A few dressed operators in place of all of T1 and T2: one C≡N bond and one lone pair of Co(CN)₅²⁻ with its C10–N11 bond stretched to 1.30 Å

Co(CN)₅²⁻, square pyramidal at the metal, with its C10–N11 bond stretched from 1.17 to 1.30 Å. We keep 8 electrons in 7 localized RHF/6-31G orbitals, and freeze the other 86. Filled in the mean field: 1 = σ(C10–N11), 2 = sp(N11), 3 = πz(C10–N11), 4 = π(C10–N11). Empty: 5 = π*(C10–N11), 6 = πz*(C10–N11), 7 = σ*(C10–N11).

H = Σ h_pq E_pq + ½ Σ (pq|rs)(E_pq E_rs − δ_qr E_ps), where E_pq = a_p†a_q + b_p†b_q, and a and b annihilate up and down electrons. Our bounds are for this finite model, defined by these rounded integrals, with h_pq = h_qp, (pq|rs) = (qp|rs) = (rs|pq) and all others zero. Repulsion integrals under 6 were replaced by their mean field. All energies are in millihartree.
h11 = −4600, h22 = −3908, h33 = −3507, h44 = −3405, h55 = −3221, h66 = −3116, h77 = −3210, h12 = −218, h17 = 445, h24 = −1, h27 = 96, h36 = 488, h45 = 529, h57 = 1
(11|11) = 806, (11|22) = 486, (11|33) = 554, (11|44) = 542, (11|55) = 554, (11|66) = 547, (11|77) = 722, (22|22) = 753, (22|33) = 492, (22|44) = 461, (22|55) = 479, (22|66) = 448, (22|77) = 501, (33|33) = 500, (33|44) = 448, (33|55) = 464, (33|66) = 490, (33|77) = 532, (44|44) = 477, (44|55) = 493, (44|66) = 451, (44|77) = 523, (55|55) = 536, (55|66) = 490, (55|77) = 557, (66|66) = 533, (66|77) = 552, (77|77) = 700
(12|12) = 13, (13|13) = 64, (14|14) = 62, (15|15) = 27, (16|16) = 27, (17|17) = 165, (23|23) = 56, (24|24) = 48, (25|25) = 57, (26|26) = 49, (27|27) = 37, (34|34) = 19, (35|35) = 15, (36|36) = 151, (37|37) = 29, (45|45) = 157, (46|46) = 14, (47|47) = 28, (56|56) = 21, (57|57) = 42, (67|67) = 43
(11|17) = −48, (11|27) = −58, (11|36) = −34, (11|45) = −39, (22|12) = 9, (22|17) = −127, (22|27) = 60, (22|36) = −175, (22|45) = −179, (33|12) = 12, (33|17) = −48, (33|27) = −22, (33|36) = −59, (33|45) = −53, (44|12) = 9, (44|17) = −30, (44|27) = −26, (44|36) = −31, (44|45) = −38, (55|17) = −17, (55|27) = −27, (55|36) = −17, (55|45) = −19, (66|27) = −32, (66|36) = 9, (77|17) = −37, (77|27) = −44, (77|36) = −25, (77|45) = −28
(12|17) = −28, (12|27) = −6, (12|36) = −25, (12|45) = −25, (13|23) = 29, (13|26) = −33, (13|37) = −6, (13|67) = 47, (14|24) = 25, (14|25) = −34, (14|57) = 47, (15|24) = −19, (15|25) = 14, (15|47) = 27, (16|23) = −17, (16|26) = 10, (16|37) = 27, (17|27) = −21, (17|36) = 121, (17|45) = 122, (23|26) = −51, (23|37) = −15, (23|67) = 15, (24|25) = −51, (24|47) = −13, (24|57) = 14, (25|47) = 8, (25|57) = −23, (26|37) = 8, (26|67) = −21, (27|36) = −26, (27|45) = −25, (34|56) = 18, (35|46) = 15, (36|45) = 125

Can we bound the energy E of the lowest singlet to within 0.4 with a few well-chosen sums of cubic operators? The variational 2-RDM (two-electron reduced density matrix) lower bound, or bootstrap, is a semidefinite program. Its unknowns are the one- and two-body moments (expectation values), and it minimizes ⟨H⟩ under conditions that the true state meets. The moments that it finds, the minimizer, need not be those of any state. They can be taken real, and averaged over spin rotations and the changes of orbitals' signs that leave H unchanged. We start with the sum rules ⟨N⟩ = 8, ⟨E_pq N⟩ = 8⟨E_pq⟩ and ⟨S²⟩ = 0, and with ⟨O†O⟩ ≥ 0 for every O that removes two electrons (the P condition), adds two (Q) or moves one (G). The three-index conditions T1 and T2 are large, so we impose them only on a few chosen operators, such as eigenvectors of their matrices at the current minimizer. Each can give a separate inequality, or a row of a small matrix, which covers their combinations too. At each step we try further conditions, shortlist them by their results, and from that list keep the cheapest that meets the target, or else the cheapest that gains at least three quarters as much as the best.

For orbital 1, say, α1 = a1†a1, β1 = b1†b1, α1′ = 1 − α1, n1 = E11, m1 = 2 − n1, S1 is its spin, and z1 and d1 project on zero and double occupation. A configuration lists the number of electrons in each orbital. The upper bound comes from a trial state, here the lowest singlet eigenvector, at −17033.822. Its main configurations, with their weights rounded down, are 2222000 90.6%, 2211110 2.4%, 2220200 2.1%, 2202020 1.9%, 1212011 0.65%, 1221101 0.64%. Numbers are computed in floating point unless they are called proved. Proved bounds are rounded outwards. Unproved energies and gains can be off by 1 in their last digit, as we round them so that they add up. Working uses the printed numbers, an expectation value given without working uses the unrounded moments, and a 0 may be a small number rounded.

Step 1. P, Q and G give −17041.992, which leaves a gap of 8.170. We show a few of the moments, rounded, in units of 10⁻⁴. We mostly pick ones that differ a lot from the trial state's, or that a test below depends on.
moment | meaning | trial state | minimizer
n5 | electrons in π*(C10–N11) | 862 | 991
m1n7 | holes in σ(C10–N11) times electrons in σ*(C10–N11) | 282 | 352
S3·S4 | spin correlation of πz(C10–N11) and π(C10–N11) | −108 | −161
S5·S6 | spin correlation of π*(C10–N11) and πz*(C10–N11) | −108 | −177
E54² | a pair from π(C10–N11) to π*(C10–N11) | −2993 | −3193
E76² | a pair from πz*(C10–N11) to σ*(C10–N11) | 65 | 104
E63E54 | electrons from πz(C10–N11) to πz*(C10–N11) and from π(C10–N11) to π*(C10–N11) | −2897 | −3244
Against the trial state, the minimizer changes the terms of H that move no electrons by +12.51. Among the others, it saves most on moving two electrons from πz(C10–N11) and π(C10–N11) to π*(C10–N11) and πz*(C10–N11) (−9.10), then a pair from π(C10–N11) to π*(C10–N11) (−3.13), then a pair from σ(C10–N11) to σ*(C10–N11) (−3.01).

Erdahl's T1 condition is ⟨O†O + OO†⟩ ≥ 0 for any sum O of products of three annihilators. The three-body terms cancel. T2 is like T1, but for products of a creator followed by two annihilators.
We count one eigenvector for each spin multiplet, and mark the quartets with a star. T1's lowest eigenvalues are −52, −52, −42, −34, −31, −26, −24, −22, −21. T2's lowest eigenvalues are −80, −78, −71, −71, −56, −54, −54, −51, −47. The lowest eigenvector of T2 begins 0.31 a4†a5b4 − 0.30 a5†b6a3 − 0.29 a4†b6a3 − 0.29 a3†a6b4 − 0.26 a5†b6a6. These terms carry 42% of its weight, and on their own give ⟨O†O + OO†⟩ = 11, so the small terms are what makes it negative.

To find the numbered tests, we scan thousands of simple three-index inequalities at the minimizer, and pick a few that it breaks, favouring short ones with a large estimated gain.

(1) This tests the amplitude for moving a pair from πz*(C10–N11) to σ*(C10–N11) with the T1 operators u = a1a7b7, v = a1a5b5 and w = a1a6b6, writing (u,v) for ⟨u†v + vu†⟩.
(u,u) = ⟨α1α7β7 + α1′α7′β7′⟩ = ⟨½ m1 + d7 − ½ m1n7⟩ = ½(240) + 57 − ½(352) = 1
(v,v) = ⟨α1α5β5 + α1′α5′β5′⟩ = ⟨½ m1 + d5 − ½ m1n5⟩ = ½(240) + 304 − ½(147) = 350.5
(w,w) = ⟨α1α6β6 + α1′α6′β6′⟩ = ⟨½ m1 + d6 − ½ m1n6⟩ = ½(240) + 271 − ½(144) = 319
(u,v) = ⟨a7†b7†b5a5⟩ = ⟨½ E75²⟩ = ½(98) = 49
(u,w) = ⟨a7†b7†b6a6⟩ = ⟨½ E76²⟩ = ½(104) = 52
(v,w) = ⟨a6†b6†b5a5⟩ = ⟨½ E65²⟩ = ½(54) = 27
For O = 9u − v − w, (O,O) = 81(1) + 350.5 + 319 − 18(49) − 18(52) + 2(27) = −1013.5, which is impossible. The trial state gives 329. Mixing in 1013.5/1342.5 ≈ 75% of the trial state would repair it, so alone it can close at most that much of the gap.

T2′ extends T2 by letting each of its two squares add its own single annihilators, on any of the same orbitals, to O. Three sets in braces give the orbitals for each of O's three factors. Eigenvectors halfway to the trial state are taken at the mean of its moments and the minimizer's. Hastings's perturbative operators are [T, a_p] for empty p and [T†, a_p] for filled p, where T = ½ Σ (pi|qj) E_pi E_qj/(ε_i + ε_j − ε_p − ε_q), over filled i, j and empty p, q, has the double excitations of first-order perturbation theory, and ε is the diagonal of the Fock matrix.
A condition's cost is its number of Lagrange multipliers: one for an equation or inequality, and r(r + 1)/2 for each spin block with r rows, which makes 3724 for P, Q and G. Its gain is the rise in the bound when we add it and solve again.
To search for good orbitals for a type of condition, we estimate the gains of many choices, solve with up to three of the most promising, and list the best. Other candidates may just take the orbitals of a numbered test. In all we solve with 14 conditions, and list 12.
condition | cost | gain
lowest T1 eigenvector | 1 | 0.265
(1) alone | 1 | 0.100
7 lowest T1 eigenvectors as separate inequalities | 7 | 0.487
7 lowest T2 eigenvectors as separate inequalities | 7 | 0.663
7 lowest T1 eigenvectors as one matrix | 28 | 0.538
7 lowest T1 eigenvectors halfway to the trial state as one matrix | 28 | 0.948
7 lowest T2 eigenvectors as one matrix | 28 | 0.689
7 lowest T2 eigenvectors halfway to the trial state as one matrix | 28 | 0.993
T2 on {4,5}†{3,6}{3,6} | 39 | 0.102
14 lowest T2 eigenvectors as one matrix | 81 | 1.200
T2′ on the commutators [H, a_p] | 231 | 0.004
T2′ on the perturbative operators | 231 | 0.051
We keep the 7 lowest T2 eigenvectors halfway to the trial state as one matrix, and the gap falls to 7.177.

Step 2.
moment | meaning | trial state | minimizer
m1n7 | holes in σ(C10–N11) times electrons in σ*(C10–N11) | 282 | 345
S3·S4 | spin correlation of πz(C10–N11) and π(C10–N11) | −108 | −149
S5·S6 | spin correlation of π*(C10–N11) and πz*(C10–N11) | −108 | −152
E63E54 | electrons from πz(C10–N11) to πz*(C10–N11) and from π(C10–N11) to π*(C10–N11) | −2897 | −3309
E71E27 | electrons from σ(C10–N11) to σ*(C10–N11) and from σ*(C10–N11) to sp(N11) | −108 | −122

T1's lowest eigenvalues are −21, −19, −18, −16, −16, −15*, −14, −14, −13. T2's lowest eigenvalues are −40, −36, −35, −34, −34, −30, −27, −26, −25. The lowest eigenvector of T2 begins 0.48 b6†b6b3 + 0.34 a6†a6b3 + 0.27 b5†b6b4 + 0.21 a5†b6a4 + 0.20 a3†b6a6. These terms carry 50% of its weight, and on their own give ⟨O†O + OO†⟩ = 209.

(2) This tests the amplitude for moving an electron from σ(C10–N11) to sp(N11) with the T1 operators u = a1b1a7, v = a1a2b7 and w = a2b2a7.
(u,u) = ⟨α1β1α7 + α1′β1′α7′⟩ = ⟨½ n7 + z1 − ½ m1n7⟩ = ½(268) + 48 − ½(345) = 9.5
(v,v) = ⟨α1α2β7 + α1′α2′β7′⟩ = ⟨½ n7 + ¼ m1m2 − ¼ m1n7 − ¼ m2n7 + ⅓ S1·S2 − ⅓ S1·S7 − ⅓ S2·S7⟩ = ½(268) + ¼(44) − ¼(345) − ¼(64) + ⅓(3) − ⅓(−68) − ⅓(−13) ≈ 71
(w,w) = ⟨α2β2α7 + α2′β2′α7′⟩ = ⟨½ n7 + z2 − ½ m2n7⟩ = ½(268) + 38 − ½(64) = 140
(u,v) = ⟨−a2†b7†b1a7⟩ = ⟨−⅙ E21n7 − ⅓ E71E27⟩ = −⅙(79) − ⅓(−122) = 27.5
(u,w) = ⟨a2†b2†b1a1⟩ = ⟨½ E21²⟩ = ½(50) = 25
(v,w) = ⟨a7†b2†b7a1⟩ = ⟨⅙ E21n7 + ⅓ E71E27⟩ = ⅙(79) + ⅓(−122) = −27.5
For O = 5u − 2v − w, (O,O) = 25(9.5) + 4(71) + 140 − 20(27.5) − 10(25) + 4(−27.5) = −248.5, which is impossible. The trial state gives 161. So alone it can close at most 248.5/409.5 ≈ 61% of the gap.

condition | cost | gain
lowest T1 eigenvector | 1 | 0.142
(2) alone | 1 | 0.101
7 lowest T1 eigenvectors as separate inequalities | 7 | 0.657
7 lowest T2 eigenvectors as separate inequalities | 7 | 1.035
7 lowest T1 eigenvectors as one matrix | 22 | 0.679
7 lowest T2 eigenvectors as one matrix | 28 | 1.085
7 lowest T2 eigenvectors halfway to the trial state as one matrix | 28 | 1.442
T2 on {1,2}†{2}{3,4} | 46 | 0.017
14 lowest T1 eigenvectors as one matrix | 92 | 1.430
7 lowest T2 eigenvectors in one matrix with those kept | 105 | 1.281
We keep the 7 lowest T2 eigenvectors halfway to the trial state as one matrix, and the gap falls to 5.735.

Step 3.
moment | meaning | trial state | minimizer
n5 | electrons in π*(C10–N11) | 862 | 954
n6 | electrons in πz*(C10–N11) | 830 | 923
m1n7 | holes in σ(C10–N11) times electrons in σ*(C10–N11) | 282 | 340
m3n6 | holes in πz(C10–N11) times electrons in πz*(C10–N11) | 1250 | 1402
E63E54 | electrons from πz(C10–N11) to πz*(C10–N11) and from π(C10–N11) to π*(C10–N11) | −2897 | −3259

T1's lowest eigenvalues are −33, −32, −18, −17, −17, −15, −15, −11, −10. T2's lowest eigenvalues are −40, −39, −38, −32, −30, −29, −26, −26*, −26.

(3) This tests the amplitude for moving two electrons from πz(C10–N11) and πz*(C10–N11) to σ(C10–N11) and σ*(C10–N11) with the T2 operators u = b4†a1a7, v = b4†a3a6 and w = b1†a1a5.
(u,u) = ⟨α1β4′α7 + α1′β4α7′⟩ = ⟨½ m1 − ¼ m1m4 − ¼ m1n7 + ¼ m4n7 + ⅓ S1·S4 + ⅓ S1·S7 + ⅓ S4·S7⟩ = ½(234) − ¼(123) − ¼(340) + ¼(116) + ⅓(−38) + ⅓(−72) + ⅓(19) ≈ −0.1, which is already impossible
(v,v) = ⟨α3β4′α6 + α3′β4α6′⟩ = ⟨½ m3 − ¼ m3m4 − ¼ m3n6 + ¼ m4n6 + ⅓ S3·S4 + ⅓ S3·S6 + ⅓ S4·S6⟩ = ½(891) − ¼(367) − ¼(1402) + ¼(362) + ⅓(−138) + ⅓(−206) + ⅓(56) = −2.25, which is already impossible
(w,w) = ⟨α1β1′α5 + α1′β1α5′⟩ = ⟨½ m1 − z1 + ⅔ S1·S5⟩ = ½(234) − 56 + ⅔(30) = 81
(u,v) = ⟨a1†a7†a6a3⟩ = ⟨⅙ E13E76 − ⅙ E73E16⟩ = ⅙(−63) − ⅙(0) = −10.5
(u,w) = ⟨−a7†b1†b4a5⟩ = ⟨−⅓ E14E75 − ⅙ E74E15⟩ = −⅓(−63) − ⅙(1) ≈ 20.8
(v,w) = 0
For O = 5u + 4v − w, (O,O) = 25(−0.1) + 16(−2.25) + 81 + 40(−10.5) − 10(20.8) − 8(0) = −585.5, which is impossible. The trial state gives 255.

We solve with 12 conditions, and list 11.
condition | cost | gain
lowest T1 eigenvector | 1 | 0.115
(3) with any coefficients | 6 | 0.154
7 lowest T1 eigenvectors as separate inequalities | 7 | 0.390
7 lowest T2 eigenvectors as separate inequalities | 7 | 0.790
7 lowest T2 eigenvectors halfway to the trial state as one matrix | 22 | 0.979
7 lowest T1 eigenvectors as one matrix | 28 | 0.456
7 lowest T1 eigenvectors halfway to the trial state as one matrix | 28 | 0.587
7 lowest T2 eigenvectors as one matrix | 28 | 0.889
T2 on {4}†{1,3}{6,7} | 46 | 0.095
7 lowest T2 eigenvectors in one matrix with those kept | 231 | 1.301
T2′ on the perturbative operators | 231 | 0.045
We keep the 7 lowest T2 eigenvectors halfway to the trial state as one matrix, and the gap falls to 4.756.

Step 4. The unit is now 10⁻⁵.
moment | meaning | trial state | minimizer
m3n6 | holes in πz(C10–N11) times electrons in πz*(C10–N11) | 12500 | 13888
S3·S4 | spin correlation of πz(C10–N11) and π(C10–N11) | −1076 | −1532
S5·S6 | spin correlation of π*(C10–N11) and πz*(C10–N11) | −1076 | −1753
E71² | a pair from σ(C10–N11) to σ*(C10–N11) | −11141 | −12878
E63E54 | electrons from πz(C10–N11) to πz*(C10–N11) and from π(C10–N11) to π*(C10–N11) | −28974 | −33653
Against the trial state, the minimizer changes the terms of H that move no electrons by +10.03. Among the others, it saves most on moving two electrons from πz(C10–N11) and π(C10–N11) to π*(C10–N11) and πz*(C10–N11) (−11.26).

T1's lowest eigenvalues are −233, −199, −121, −114, −110, −88, −86, −83, −74. T2's lowest eigenvalues are −260, −247, −217, −206, −199, −189, −168, −167, −162. The lowest eigenvector of T2 begins 0.36 a5†b6a6 − 0.35 b6†b6b5 − 0.34 a5†b5a5 − 0.33 b4†b5b4 + 0.33 b4†b6b3. These terms carry 59% of its weight, and on their own give ⟨O†O + OO†⟩ = 10709.

(4) This tests the amplitude for moving two electrons from πz(C10–N11) and πz*(C10–N11) to σ(C10–N11) and σ*(C10–N11) with the T2 operators u = b4†a1a7, v = b4†a3a6 and w = b4†a4a5.
(u,u) = ⟨α1β4′α7 + α1′β4α7′⟩ = ⟨½ m1 − ¼ m1m4 − ¼ m1n7 + ¼ m4n7 + ⅓ S1·S4 + ⅓ S1·S7 + ⅓ S4·S7⟩ = 73
(v,v) = ⟨α3β4′α6 + α3′β4α6′⟩ = ⟨½ m3 − ¼ m3m4 − ¼ m3n6 + ¼ m4n6 + ⅓ S3·S4 + ⅓ S3·S6 + ⅓ S4·S6⟩ = 55
(w,w) = ⟨α4β4′α5 + α4′β4α5′⟩ = ⟨½ m4 − z4 + ⅔ S4·S5⟩ = 591
(u,v) = ⟨a1†a7†a6a3⟩ = ⟨⅙ E13E76 − ⅙ E73E16⟩ = −88
(u,w) = ⟨a1†a7†a5a4⟩ = ⟨⅙ E14E75 − ⅙ E74E15⟩ = −90
(v,w) = ⟨a3†a6†a5a4⟩ = ⟨⅙ E34E65 − ⅙ E64E35⟩ = −96
For O = 3u + 3v + w, (O,O) = 9(73) + 9(55) + 591 + 18(−88) + 6(−90) + 6(−96) = −957, which is impossible. The trial state gives 589. So alone it can close at most 957/1546 ≈ 62% of the gap.

We solve with 11 conditions, and list 10.
condition | cost | gain
lowest T1 eigenvector | 1 | 0.039
lowest T2 eigenvector | 1 | 0.029
(4) alone | 1 | 0.019
7 lowest T1 eigenvectors as separate inequalities | 7 | 0.227
7 lowest T2 eigenvectors as separate inequalities | 7 | 0.357
7 lowest T1 eigenvectors as one matrix | 28 | 0.346
7 lowest T1 eigenvectors halfway to the trial state as one matrix | 28 | 0.394
7 lowest T2 eigenvectors as one matrix | 28 | 0.491
T1 on {6,7}{6,7}{1,3,7} | 58 | 0.009
7 lowest T2 eigenvectors in one matrix with those kept | 379 | 1.012
We keep the 7 lowest T2 eigenvectors in one matrix with those kept, and the gap falls to 3.744.

Step 5. The unit is now 10⁻⁴.
moment | meaning | trial state | minimizer
m3m4 | holes in πz(C10–N11) times holes in π(C10–N11) | 362 | 263
m3n5 | holes in πz(C10–N11) times electrons in π*(C10–N11) | 374 | 280
S4·S5 | spin correlation of π(C10–N11) and π*(C10–N11) | −184 | −155
E54² | a pair from π(C10–N11) to π*(C10–N11) | −2993 | −3144
E71E54 | electrons from σ(C10–N11) to σ*(C10–N11) and from π(C10–N11) to π*(C10–N11) | −1515 | −1611

T1's lowest eigenvalues are −13, −10, −7.9, −6.8, −6.5, −5.1, −5.0, −4.1, −3.5. T2's lowest eigenvalues are −15, −14, −14, −13, −12, −12, −11, −11*, −11. The lowest eigenvector of T2 begins 0.38 a3†b5a4 + 0.35 b3†b6b3 + 0.34 b3†b5b4 + 0.28 a6†b5a5 − 0.19 a2†b6a2. These terms carry 50% of its weight, and on their own give ⟨O†O + OO†⟩ = 263.

condition | cost | gain
lowest T1 eigenvector | 1 | 0.064
lowest T2 eigenvector | 1 | 0.112
7 lowest T1 eigenvectors as separate inequalities | 7 | 0.143
7 lowest T2 eigenvectors as separate inequalities | 7 | 0.187
6 lowest T1 eigenvectors halfway to the trial state as one matrix | 21 | 0.158
7 lowest T1 eigenvectors as one matrix | 28 | 0.165
7 lowest T2 eigenvectors as one matrix | 28 | 0.224
T2 on {1,2}†{7}{1,2,7} | 65 | 0.068
7 lowest T2 eigenvectors in one matrix with those kept | 596 | 0.442
We keep the 7 lowest T2 eigenvectors in one matrix with those kept, and the gap falls to 3.302.

Step 6.
moment | meaning | trial state | minimizer
z2 | sp(N11) empty | 26 | 34
m4n5 | holes in π(C10–N11) times electrons in π*(C10–N11) | 1321 | 1199
S1·S2 | spin correlation of σ(C10–N11) and sp(N11) | −2 | 3
S5·S6 | spin correlation of π*(C10–N11) and πz*(C10–N11) | −108 | −131
E63E54 | electrons from πz(C10–N11) to πz*(C10–N11) and from π(C10–N11) to π*(C10–N11) | −2897 | −3024

T1's lowest eigenvalues are −9.7, −7.8, −6.7, −5.2, −4.2, −3.1, −2.9*, −1.7, −1.5. T2's lowest eigenvalues are −12, −11, −11, −10, −10, −10, −9.9, −9.7, −9.6. The lowest eigenvector of T2 begins 0.26 a3†a6b1 + 0.25 b7†b7b1 + 0.24 b6†b7b3 + 0.23 a1†b3a3 + 0.20 a7†a7b1. These terms carry 28% of its weight, and on their own give ⟨O†O + OO†⟩ = 102.

(5) This tests the amplitude for moving an electron from σ(C10–N11) to sp(N11) with the T2′ operators u = b2†b1a2, v = β1′a2 and w = b2†a1b1.
(u,u) = ⟨β1α2β2′ + β1′α2′β2⟩ = ⟨½ m2 − z2 − ⅔ S1·S2⟩ = ½(89) − 34 − ⅔(3) = 8.5
(v,v) = ⟨β1′α2 + β1′α2′⟩ = ⟨½ m1⟩ = ½(216) = 108
(w,w) = ⟨α1β1β2′ + α1′β1′β2⟩ = ⟨½ m2 + z1 − ½ m1m2⟩ = ½(89) + 37 − ½(18) = 72.5
(u,v) = ⟨b2†b1 − b2†b1α2′⟩ = ⟨½ E21 − ½ m2E21⟩ = ½(65) − ½(2) = 31.5
(u,w) = ⟨a2†a1β1′ − a2†a1β2′⟩ = ⟨−½ m2E21 + ½ E21m1⟩ = −½(2) + ½(10) = 4
(v,w) = ⟨−a2†b2†b1a1⟩ = ⟨−½ E21²⟩ = −½(35) = −17.5
For O = 9u − 3v − w, (O,O) = 81(8.5) + 9(108) + 72.5 − 54(31.5) − 18(4) + 6(−17.5) = −145, which is impossible. The trial state gives 389. So alone it can close at most 145/534 ≈ 27% of the gap.

We solve with 11 conditions, and list 10.
condition | cost | gain
lowest T1 eigenvector | 1 | 0.022
(5) alone | 1 | 0.009
7 lowest T1 eigenvectors as separate inequalities | 7 | 0.060
7 lowest T2 eigenvectors as separate inequalities | 7 | 0.155
6 lowest T1 eigenvectors halfway to the trial state as one matrix | 16 | 0.070
7 lowest T1 eigenvectors as one matrix | 22 | 0.068
7 lowest T2 eigenvectors as one matrix | 28 | 0.183
T2 on {1,2}†{2}{2,5,7} | 65 | 0.003
14 lowest T2 eigenvectors as one matrix | 92 | 0.234
7 lowest T2 eigenvectors in one matrix with those kept | 862 | 0.301
We keep the 14 lowest T2 eigenvectors as one matrix, and the gap falls to 3.068.

We stop here, at our limit of six steps.

These six additions cost 1145, and fall short of the target. Leaving out each addition in turn would lose 0.000, 0.000, 0.000, 0.000, 0.579 and 0.234. For comparison, P, Q and G would leave 5.216 with all of T1 at a cost of 6958, or 1.223 with all of T2′ at a cost of 74781.

For the conditions that we kept, the Lagrange multipliers write H as a constant plus terms with nonnegative expectation values (a sum-of-squares certificate, too long to print). Rounding them and the trial state, checking in exact arithmetic and rounding the result outwards proves −17036.891 ≤ E ≤ −17033.822.
Evaluating the certificate in the trial state shows where the remaining gap is, rounded so as to add up: 0.036 in P, 0.131 in Q, 0.946 in G, 0.281 in step 4's addition, 1.435 in step 5's addition and 0.239 in step 6's addition. The other conditions have under 0.001 each.